Spectral gap of a quantum graph with 14 vertices and 22 wires

The wires are BG, BL, DE, EM, GH, HK, IL of length 1; AB, AC, AK, BJ, CD, CF, EL, FL, HJ, IN of length 2; DG, FJ, GJ, HI, JK of length 4. The Hamiltonian is −d²/dx², with ψ continuous and outgoing slopes that add up to zero at each vertex, so λ₁ = 0. Bound the gap λ₂. Then enclose the next levels.

Bounds are rounded outwards (lower ones down, upper ones up). Percentages and ratios come from the printed bounds.

Cutting EM or IN disconnects the graph, so rearrangement compares it only with an interval of the same length 47 (Nicaise): λ₂ ≥ π²/2209 ≥ 0.00446.

From above, take ψ linear on each wire, with A = −1, B = −1, C = 6, D = 9, E = 10, F = 4, G = −3, H = −5, I = 4, J = −7, K = −6, L = 4, M = 11, N = 5.

wire | ℓ | ∫ψ′² | ∫ψ | ∫ψ²
AB | 2 | 0 | −2 | 2
AC | 2 | 49/2 | 5 | 62/3
AK | 2 | 25/2 | −7 | 86/3
BG | 1 | 4 | −2 | 13/3
BJ | 2 | 18 | −8 | 38
BL | 1 | 25 | 3/2 | 13/3
CD | 2 | 9/2 | 15 | 114
CF | 2 | 2 | 10 | 152/3
DE | 1 | 1 | 19/2 | 271/3
DG | 4 | 36 | 12 | 84
EL | 2 | 18 | 14 | 104
EM | 1 | 1 | 21/2 | 331/3
FJ | 4 | 121/4 | −6 | 148/3
FL | 2 | 0 | 8 | 32
GH | 1 | 4 | −4 | 49/3
GJ | 4 | 4 | −20 | 316/3
HI | 4 | 81/4 | −2 | 28
HJ | 2 | 2 | −12 | 218/3
HK | 1 | 1 | −11/2 | 91/3
IL | 1 | 0 | 4 | 16
IN | 2 | 1/2 | 9 | 122/3
JK | 4 | 1/4 | −26 | 508/3
all | 47 | 835/4 | 4 | 3634/3

With its mean removed, λ₂ ≤ (835/4)/(3634/3 − 4²/47) = 23547/136600 ≤ 0.1724.

On all such functions, ∫ψ′² − 0.15∫ψ² has the diagonal (1.2, 2.7, 1.2, 1.4, 2.3, 0.85, 2, 2.35, 1.4, 0.95, 1.4, 2.7, 0.95, 0.4) and the off-diagonals −1.025 for ℓ = 1, −0.55 for ℓ = 2 and −0.35 for ℓ = 4. Of its pivots 1.20, 2.45, 0.922, 1.07, 1.32, 0.347, 1.05, 1.35, 1.31, −2.18, 2.60, 1.82, 0.157, 0.125, one is negative, so these functions' gap exceeds 0.15. The rest of a general ψ vanishes at the vertices, adds its energy without a cross term, and costs at least π²/16. By Cauchy–Schwarz, 1/λ₂ ≤ 1/0.15 + 16/π², so λ₂ ≥ 0.1206. Dividing the wires into equal elements, the same two arguments give:

length | nodes | lower | upper | width/upper | time
1 | 39 | 0.1553 | 0.1579 | 1.6% | 3 ms
1/2 | 86 | 0.15566 | 0.15628 | 0.40% | 5 ms
1/4 | 180 | 0.15574 | 0.15590 | 0.10% | 20 ms
1/8 | 368 | 0.155764 | 0.155803 | 0.025% | 0.1 s

On a wire of length ℓ, a solution of energy k² is fixed by its end values, which allows an exact count. The number of levels below k² is Σ⌊kℓ/π⌋ plus the number of negative Gaussian pivots of the vertex matrix with diagonal Σ cot kℓ and off-diagonals −1/sin kℓ.

Here every kℓ is below π, so only the pivots count.

k | pivots, A to N | count
0.39467 | 2.98, 6.12, 2.24, 2.50, 3.09, 0.498, 0.735, −3.41, 3.68, 41.5, 4.46, 3.87, 0.051, 0.00081 | 1
0.39468 | 2.98, 6.12, 2.24, 2.50, 3.09, 0.498, 0.734, −3.43, 3.68, 41.4, 4.46, 3.87, 0.051, −0.00017 | 2

The count alone gives 0.1557644 ≤ λ₂ ≤ 0.1557724, and its lower bound is 35 times the first one.

The same count encloses the next levels, here beside Friedlander's lower bound (nπ/94)² and the levels ((n − 1)π/47)² of an interval, which are no bound in general.

n | Friedlander | interval | lower | upper
3 | 0.0100 | 0.0179 | 0.1860 | 0.1861
4 | 0.0178 | 0.0402 | 0.2570 | 0.2571
5 | 0.0279 | 0.0715 | 0.3182 | 0.3183
6 | 0.0402 | 0.112 | 0.4361 | 0.4362
7 | 0.0547 | 0.161 | 0.5052 | 0.5054
8 | 0.0714 | 0.219 | 0.5551 | 0.5552
9 | 0.0904 | 0.286 | 0.6407 | 0.6408
10 | 0.111 | 0.362 | 0.7451 | 0.7452
11 | 0.135 | 0.447 | 0.8488 | 0.8489
12 | 0.160 | 0.541 | 1.028 | 1.029